Choosing moments to bound the energy of the dication of 9,10-anthraquinodimethane in the Hubbard model

The neutral parent is C₁₆H₁₂, with the SMILES C=C1C2=CC=CC=C2C(=C)C2=CC=CC=C12. Its 16 carbons, numbered in that order, have one π orbital each, and the 18 bonds are 1–2–…–10, 11–12–13–14–15–16, 2–16, 3–8, 9–11 and 11–16. The Hamiltonian is H = −Σ tᵢⱼhᵢⱼ + U Σ nᵢ↑nᵢ↓, where hᵢⱼ = Σσ (c†ᵢσ cⱼσ + h.c.) hops along a bond. The hopping tᵢⱼ is 1.1 on 1–2 and 9–10, 0.9 on 2–3, 2–16, 8–9 and 9–11, and 1 on the other bonds, with U = 1.

E₀ is the lowest energy of this finite lattice model with 14 π electrons. Which of nine families of constraints raise a lower bound on it most cheaply?

Bounds are rounded outwards (lower ones down, upper ones up), and in the table of candidates, shares between 1.5% and 2% are rounded down. Unless stated otherwise, gaps and percentages come from the printed numbers.

The Hückel levels are ±2.423, ±2, ±1.629, ±1.494, ±1 (twice), ±0.801 and ±0.513, so 14 free electrons close a shell below a gap of 0.288, at a total of −20.69. With the interaction, the best determinant found gives E₀ ≤ −17.562, and a matrix-product state of bond dimension 200 gives E₀ ≤ −17.807. Their difference, 0.245, serves as the correlation energy.

A ground state makes the matrix ⟨A†B⟩ positive semidefinite for A, B in any list of operators, and has ⟨A†(Σnᵢ − 14)⟩ = 0, so the least ⟨H⟩ under these conditions is a lower bound. The first list has 1, cᵢσ, nᵢ, nᵢ↑nᵢ↓, cᵢ↑cᵢ↓, the spins Sᵢ and their adjoints. Averaging over spin rotations and the four permutations of the atoms that preserve H leaves 258 unknown moments, and the bound is −20.693, which up to rounding is no better than dropping the interaction. No state has the optimal moments found. They make atom 4 empty, single and double with probabilities p₀ = 0.017, p₁ = 0.983 and p₂ = 0.000, for which Cauchy–Schwarz limits √(⟨h₃₄⟩² + ⟨h₄₅⟩²) to √(8p₁)(√p₀ + √p₂) = 0.37, yet they have √(1.172² + 1.417²) = 1.84.

At atom 2 the equations of motion are
  [c₂↑, H] = −1.1c₁↑ − 0.9c₃↑ − 0.9c₁₆↑ + n₂↓c₂↑,
  [n₂↓c₂↑, H] = n₂↓c₂↑ − 1.1(n₂↓c₁↑ − S⁻₂c₁↓ + c†₁↓c₂↑c₂↓) − 0.9(n₂↓c₃↑ − S⁻₂c₃↓ + c†₃↓c₂↑c₂↓) − 0.9(n₂↓c₁₆↑ − S⁻₂c₁₆↓ + c†₁₆↓c₂↑c₂↓).
They suggest some of these nine candidates, each taken together with adjoints, spin-rotated images and i ↔ j:
- Hubbard operators: nᵢ↓cᵢ↑ on the 16 atoms
- bond hops: c†ᵢσ cⱼσ′ on the 18 bonds
- spin-dressed electrons: Sᶻᵢcⱼ↑ + S⁻ᵢcⱼ↓ on the 18 bonds
- charge-dressed electrons: nᵢcⱼ↑ on the 18 bonds
- electron triples: cᵢ↑cᵢ↓cⱼ↑ on the 18 bonds
- spin twists: Sᵢ×Sⱼ on the 18 bonds
- distant spin dressings: Sᶻᵢcₖ↑ + S⁻ᵢcₖ↓ on the 26 pairs i, k two bonds apart
- distant pairs: cᵢσ cₖσ′ on the 26 pairs i, k two bonds apart
- two-site density matrices: ρ ⪰ 0 on the 18 bonds

Each round tries every candidate left. The table gives the share of the remaining gap that it closes, and in brackets the moments that it adds. Of those that close at least 2% and a third of the round's largest share, the best per added moment is kept. A row ends when its family is kept. Nothing tried in round 5 reaches 2%, so we stop there. Figures for sets whose bounds aren't printed use unrounded values.

candidate | round 1 | round 2 | round 3 | round 4 | round 5
Hubbard operators | 85% (100)
bond hops | 64% (379) | 3% (369) | 1.9% (349) | 1% (317) | 1% (297)
spin-dressed electrons | 0% (304) | 61% (416)
charge-dressed electrons | 37% (304) | 27% (416) | 10% (678) | 10% (1035)
electron triples | 0% (198) | 0% (186) | 0% (179) | 0% (179) | 0% (172)
spin twists | 0% (46) | 0% (46) | 0% (46) | 0.1% (46) | 0% (46)
distant spin dressings | 0% (530) | 24% (674) | 32% (1071)
distant pairs | 0% (288) | 0% (275) | 0% (275) | 0% (256) | 0% (256)
two-site density matrices | 28% (16) | 4% (0) | 4% (0) | 1.9% (0) | 0% (0)

round | added | moments | largest block | seconds for the kept set | E₀ ≥ | gap/correlation energy
1 | Hubbard operators | 358 | 10 | 0.3 | −18.232 | 173%
2 | spin-dressed electrons | 774 | 20 | 1.9 | −17.973 | 68%
3 | distant spin dressings | 1845 | 33 | 11 | −17.920 | 46%
4 | charge-dressed electrons | 2880 | 43 | 42 | −17.909 | 42%

The spin-dressed electrons work together with the Hubbard operators: they raise the bound by under 0.001 in round 1, but by 0.259 in round 2. Once the Hubbard operators are in, the gain from bond hops falls from 1.840 to 0.011. Leaving one family out of the final set multiplies its gap by 8.1 (Hubbard operators), 2.1 (spin-dressed electrons), 1.46 (distant spin dressings) and 1.11 (charge-dressed electrons).

Here are some uncertified moments of the optima found, beside the symmetry-averaged trial state's. Spin correlations are left out where the energy needn't fix them yet.

moment | round 1 | round 2 | round 4 | trial state
⟨n₁⟩ | 0.729 | 0.656 | 0.645 | 0.595
⟨n₂⟩ | 0.882 | 0.869 | 0.869 | 0.865
⟨n₃⟩ | 0.893 | 0.890 | 0.889 | 0.885
⟨n₄⟩ | 0.902 | 0.938 | 0.942 | 0.965
⟨n₅⟩ | 0.900 | 0.910 | 0.911 | 0.920
⟨n₁↑n₁↓⟩ | 0.043 | 0.051 | 0.055 | 0.057
⟨n₂↑n₂↓⟩ | 0.151 | 0.161 | 0.162 | 0.163
⟨n₃↑n₃↓⟩ | 0.134 | 0.154 | 0.161 | 0.170
⟨n₄↑n₄↓⟩ | 0.129 | 0.171 | 0.177 | 0.199
⟨n₅↑n₅↓⟩ | 0.133 | 0.158 | 0.162 | 0.178
⟨h₁₂⟩ | 1.417 | 1.346 | 1.338 | 1.312
⟨h₂₃⟩ | 0.822 | 0.871 | 0.870 | 0.879
⟨h₃₄⟩ | 1.144 | 1.163 | 1.167 | 1.171
⟨h₃₈⟩ | 1.010 | 0.954 | 0.956 | 0.938
⟨h₄₅⟩ | 1.283 | 1.336 | 1.341 | 1.385
⟨h₅₆⟩ | 1.197 | 1.165 | 1.161 | 1.141
⟨S₁·S₂⟩ | – | −0.198 | −0.191 | −0.187
⟨S₂·S₃⟩ | – | −0.089 | −0.083 | −0.083
⟨S₃·S₄⟩ | – | −0.167 | −0.161 | −0.154
⟨S₃·S₈⟩ | – | −0.104 | −0.101 | −0.095
⟨S₄·S₅⟩ | – | −0.228 | −0.221 | −0.223
⟨S₅·S₆⟩ | – | −0.175 | −0.163 | −0.148

With the multipliers checked in interval arithmetic, the families kept give −17.909 ≤ E₀ ≤ −17.807. For other values of U, here is the bracket with the first list and Hubbard operators, and the share of it that one more family closes.

U | 2 | 4 | 8 | 16
E₀ ≤ | −15.421 | −12.040 | −8.833 | −6.718
E₀ ≥ | −16.524 | −14.182 | −11.782 | −9.999
bond hops | 3% | 1% | 1% | 1%
spin-dressed electrons | 56% | 49% | 48% | 51%
charge-dressed electrons | 18% | 14% | 18% | 29%
electron triples | 0% | 0% | 0% | 0%
spin twists | 0% | 0% | 0% | 0%
distant spin dressings | 18% | 20% | 26% | 27%
distant pairs | 0% | 0% | 0% | 0%
two-site density matrices | 4% | 9% | 24% | 48%